Bounds from concavity in the Hubbard model on the sawtooth chain at n = 5/3

Spin-½ electrons move on an infinite one-dimensional lattice with sites A and B in each cell. Each cell's bonds, with the far end's cell offset in brackets, are of two types:
  α (base): A–A(1), with t = 1
  β (teeth): A–B, B–A(1), with t = 1.5
Coordination numbers are 4 for A, and 2 for B.

  H = −Σ_bonds t T_ij + Σ_sites U d_i,

with T_ij = Σ_σ (c†_iσ c_jσ + h.c.), n_i = n_i↑ + n_i↓ and d_i = n_i↑ n_i↓. Here U = 2. There are n = 5/3 electrons per site, or 10/3 per cell, and e is the ground-state energy per site. Let x = 1.5 be the hopping on the β bonds. What do energy bounds at other values of x prove about w = ⟨∂H/∂x⟩ per site, in any ground state at x = 1.5?

Bounds on e and w are rounded outwards (lower ones down, upper ones up). Gaps come from the printed numbers.

Here w = −⟨T_ij on β bonds⟩, averaged over equivalent terms. The ground state at x = 1.5 is a trial state at any other x, so e(x) ≤ e(1.5) + (x − 1.5)w. A lower bound at a larger x therefore limits w from below, and one at a smaller x from above.

Lower bounds come from Anderson's argument. In a symmetry-averaged state equivalent terms have equal means, so one cell of H − μ Σ n_i has the same mean as any cluster operator h with the same total coefficient for each type of term. That mean is at least the lowest level of h over all particle numbers. The coefficients are optimized on the sites A0 B0 A1 B1, and then on A0 B0 A1 B1 A2 B2 A3, there with T_ij and S_i·S_j allowed on further pairs (S_i the spin at i), in 0.8 s a point. Sites are named by position, so B1 is site B of cell 1. Upper bounds are from matrix-product states of bond dimension up to 56. The gap between the two is given relative to the energy that the upper bound gains over uncorrelated sites, filled at random so as to minimize just the on-site terms.

At x = 1.5, with sites numbered from 1 as listed, the coefficients on four sites, at μ = 4.094, round to
  h = −T_13 − 1.464 T_12 − 1.49 T_23 − 0.046 T_34 + 1.016 d_1 + 0.984 d_3 + 0.482 d_2 + 1.518 d_4 − 2.031 n_1 − 2.063 n_3 − 2.565 n_2 − 1.529 n_4.
With 0, 1, 2, … electrons the lowest levels are about 0.00, −4.91, −9.58, −11.12, −11.91, −12.35, −12.412, −12.412, −12.376. The proved minimum gives e ≥ [−12.4125 + 4.094 × 10/3]/2 ≥ 0.6170. A separate certificate, not shown, has less rounded coefficients, and its own minimum over all particle numbers gives 0.6172.

At x = 3, the coefficients on four sites, at μ = 6.65, round to
  h = −T_13 − 2.12 T_12 − 2.73 T_23 − 1.15 T_34 + 0.3 d_1 + 1.7 d_3 + 1.6 d_2 + 0.4 d_4 − 1.65 n_1 − 5 n_3 − 5.42 n_2 − 1.23 n_4.
The levels are about 0.00, −8.74, −16.85, −19.48, −21.80, −22.37, −22.819, −22.819, −22.60. The proved minimum gives e ≥ [−22.8190 + 6.65 × 10/3]/2 ≥ −0.3262. A separate certificate with less rounded coefficients gives −0.3260.

The table's other lower bounds, including all those on 7 sites, come from separate certificates that are not shown. Unless stated otherwise, what follows uses the better lower bound in each row.
x | lower bound, 4 sites | lower bound, 7 sites | upper bound | uncorrelated sites | gap
0 | 0.7397 | 0.8296 | – | – | –
0.375 | 0.7392 | 0.8149 | – | – | –
0.75 | 0.7368 | 0.7864 | 0.8118 | 1.3333 | 4.9%
1.125 | 0.7114 | 0.7449 | – | – | –
1.5 | 0.6172 | 0.6191 | 0.6208 | 1.3333 | 0.24%
2.25 | 0.1611 | 0.1756 | – | – | –
3 | −0.3260 | −0.3017 | −0.2764 | 1.3333 | 1.6%
4.5 | −1.3142 | −1.2706 | – | – | –
6 | −2.3085 | −2.2457 | – | – | –

The chords from x = 1.5 are:
  to 0: w ≤ (0.6208 − 0.8296)/1.5 ≤ −0.139
  to 0.375: w ≤ (0.6208 − 0.8149)/1.125 ≤ −0.172
  to 0.75: w ≤ (0.6208 − 0.7864)/0.75 ≤ −0.220
  to 1.125: w ≤ (0.6208 − 0.7449)/0.375 ≤ −0.330
  to 2.25: w ≥ (0.1756 − 0.6208)/0.75 ≥ −0.594
  to 3: w ≥ (−0.3017 − 0.6208)/1.5 ≥ −0.615
  to 4.5: w ≥ (−1.2706 − 0.6208)/3 ≥ −0.631
  to 6: w ≥ (−2.2457 − 0.6208)/4.5 ≥ −0.637
So −0.594 ≤ w ≤ −0.330, from x = 2.25 and 1.125. The trial state has −0.536 (uncertified). With four sites the range is −0.613 to −0.241.

At x = 0.75 the best chords go to 1.125 and 0: w ≥ (0.7449 − 0.8118)/0.375 ≥ −0.179 and w ≤ (0.8118 − 0.8296)/0.75 ≤ −0.023, against −0.125 in the trial state.
At x = 3 the best chords go to 6 and 2.25: w ≥ (−2.2457 + 0.2764)/3 ≥ −0.657 and w ≤ (−0.2764 − 0.1756)/0.75 ≤ −0.602, against −0.625 in the trial state.
Thus w falls by at least 0.423 from x = 0.75 to 3. Concavity also fills in the table: e(1.875) is at least the average of 0.6191 and 0.1756, so at least 0.3973, and at most 0.6208 + 0.375 × (−0.330) ≤ 0.4971.